TM gap above band 3 of a centred rectangular photonic crystal of round rods, with plane group cm

Light in the plane of an infinite crystal obeys −∇²E = (2πν)² εE, for the field perpendicular to the plane, where ν is 1 over the vacuum wavelength. The cell is spanned by perpendicular vectors of lengths 1 and 0.8, with the extra translation (1/2, 1/2). With centres in fractional coordinates, ε = 12 in discs of radius 0.07 centred at (0.2, 0.3) and (0.3, 0.8); ε = 12 in a disc of radius 0.05 centred at (0, 0); and ε = 1 elsewhere. Bound max ν₃(k) and min ν₄(k) over the Brillouin zone.

Bounds, including that on |k|, are rounded outwards (lower ones down, upper ones up). So are the percentages that bound gap/midgap, which come from the printed bounds on ν.

Wave vectors are listed in the reciprocal basis, so exp(2πi G·r) is periodic for integers G = (h, j) with h + j even, and |G|² = h² + 1.5625j². The discs fill f = 4×π×0.07²/0.8 ≈ 0.07697 and 2×π×0.05²/0.8 ≈ 0.01963 of the cell. So ε has mean 2.063 and Fourier coefficients 11 × Σ f F S, where F = 2J₁(x)/x at x = 2π|G| × radius, and S is the mean of exp(−2πi G·r) over the centres. These are the first few, with each entry calculated from unrounded values:

G | G² | x | F | S | coefficient
(1, 1) | 2.5625 | 0.70, 0.50 | 0.939, 0.969 | −0.095 − 0.294i, 1 | 0.133 − 0.234i
(2, 0) | 4 | 0.88, 0.63 | 0.906, 0.951 | −0.809, 1 | −0.415
(0, 2) | 6.25 | 1.10, 0.79 | 0.856, 0.925 | −0.809 + 0.588i, 1 | −0.387 + 0.426i
(2, 2) | 10.25 | 1.41, 1.01 | 0.772, 0.879 | 0.655 − 0.476i, 1 | 0.617 − 0.311i
(3, 1) | 10.5625 | 1.43, 1.02 | 0.765, 0.875 | 0.25 + 0.769i, 1 | 0.351 + 0.499i
(1, 3) | 15.0625 | 1.71, 1.22 | 0.677, 0.825 | 0.25 + 0.182i, 1 | 0.322 + 0.104i
(4, 0) | 16 | 1.76, 1.26 | 0.660, 0.815 | 0.309, 1 | 0.349

Write [g] for a function's matrix in the kept plane waves. Ritz's method, with [ε], gives upper bounds. By Cauchy–Schwarz, multiplication by a positive g is at least the operator that is [1/g]⁻¹ on those waves and 0 on the rest. Apply that to g = c − ε, with a constant c > 12. The omitted waves then decouple and see ε = c. So replacing [ε] by c − [1/g]⁻¹ gives lower bounds, so long as each omitted wave has |k + G|² ≥ cν².

Symmetry and time reversal leave 1/4 of the zone, a quadrilateral with corners Γ = (0, 0), (1, 0), (1, 9/50) and (0, 41/50). There |k| ≤ 1.025, so c = (least omitted |G| − 1.025)²/1.38², rounded down, serves up to ν = 1.38. Where a coarse search puts the edges:

waves | next G² | c | ν₃ at Γ | ν₄ at (1, 0) | time
17 | 15.0625 | 4.28 | ≤ 0.949, no lower bound | ≤ 1.109, no lower bound | 4 ms
41 | 36 | 12.9 | [0.748, 0.905] | [0.911, 1.094] | 10 ms
131 | 104 | 44.1 | [0.879, 0.892] | [1.0729, 1.0804] | 64 ms
349 | 281 | 130 | [0.8881, 0.8908] | [1.0782, 1.0797] | 1.0 s

With 349 waves, the symmetry points and corners have:

k | vacuum ν² | ν₃ | ν₄
Γ | 0, 41/16 (×4) | [0.888, 0.891] | [1.297, 1.299]
(1/2, 1/2) | 0.64 (×2), 2.64 (×2) | [0.843, 0.846] | [1.192, 1.194]
(1, 0) | 1 (×2), 25/16 (×2) | [0.738, 0.741] | [1.078, 1.080]
(1, 9/50) | 1.05 (×3), 2.18 | [0.743, 0.746] | [1.099, 1.102]

The quadratic form is convex in k. So on a triangle, the top Ritz value in the centre's three lowest states is greatest at a corner, and bounds ν₃ from above. Five triangles give ν₃ ≤ 0.9789, as the worst cell keeps the better bound that the same test gave on a larger cell, from which it was cut:

corners | its ν there | bound kept from a larger cell
Γ, (1/2, 1/2), (0, 41/100) | 0.9482, 0.8723, 0.8495 | –
Γ, (1, 0), (1/2, 9/100) | 0.9697, 0.7909, 0.8412 | –
Γ, (1, 9/50), (1/2, 1/2) | 0.9858, 0.8183, 0.8712 | 0.9789 on Γ, (1, 9/50), (0, 41/50)
(0, 41/100), (1/2, 1/2), (0, 41/50) | 0.8475, 0.9031, 0.7726 | –
(1/2, 9/100), (1, 0), (1, 9/50) | 0.8744, 0.7513, 0.7555 | –

For ν₄, take the lower-bound form, replace it by its tangent in k at the centre, and add a large penalty, of rank three, on its own three lowest states there. The least eigenvalue is then at most ν₄², and concave in k, so it's least at a corner. Five triangles give ν₄ ≥ 1.0177:

corners | its ν there
Γ, (1/2, 9/100), (1/2, 1/2) | 1.2307, 1.1526, 1.1159
Γ, (1/2, 1/2), (0, 41/100) | 1.2261, 1.1177, 1.1852
Γ, (1, 0), (1, 9/50) | 1.1454, 1.0177, 1.0257
(0, 41/100), (1/2, 1/2), (0, 41/50) | 1.1762, 1.1479, 1.0477
(1/2, 9/100), (1, 9/50), (1/2, 1/2) | 1.1316, 1.0444, 1.1501

Now bisect the worst cell repeatedly, each half keeping its parent's bound if that is better.

triangles | max ν₃ ≤ | min ν₄ ≥ | gap/midgap ≥ | time
2 + 2 | 1.0263 | 0.8747 | not proved | 0.7 s
5 + 5 | 0.9789 | 1.0177 | 3.8% | 2.3 s
20 + 20 | 0.8947 | 1.0714 | 17.9% | 9.5 s
80 + 80 | 0.8908 | 1.0782 | 19.0% | 40 s

So 0.8908 < ν < 1.0782 has no TM mode. Conversely ν₃ ≥ 0.8881 at Γ and ν₄ ≤ 1.0797 at (1, 0), which encloses both edges and limits the ratio to 19.5%. Before rounding, the cutoff's uncertainty in those two levels makes up nearly all of the enclosures' combined width. Those two Ritz states hold 86% and 25% of their electric energy where ε = 12.

TE modes fill this gap: band 2 runs from below 0.75 at (1/2, 1/2) to above 1.326 at Γ.

With 143 waves and other sizes:

radius | max ν₃ | min ν₄
0.055, 0.035 | [1.034, 1.063] | [1.138, 1.147]
0.065, 0.045 | [0.921, 0.942] | [1.094, 1.105]
0.075, 0.055 | [0.833, 0.849] | [1.040, 1.053]
0.085, 0.065 | [0.764, 0.779] | [0.974, 0.990]

Raising ε anywhere lowers every frequency, so 0.942 < ν < 1.04 stays free of TM modes even if each radius errs independently by up to 0.005.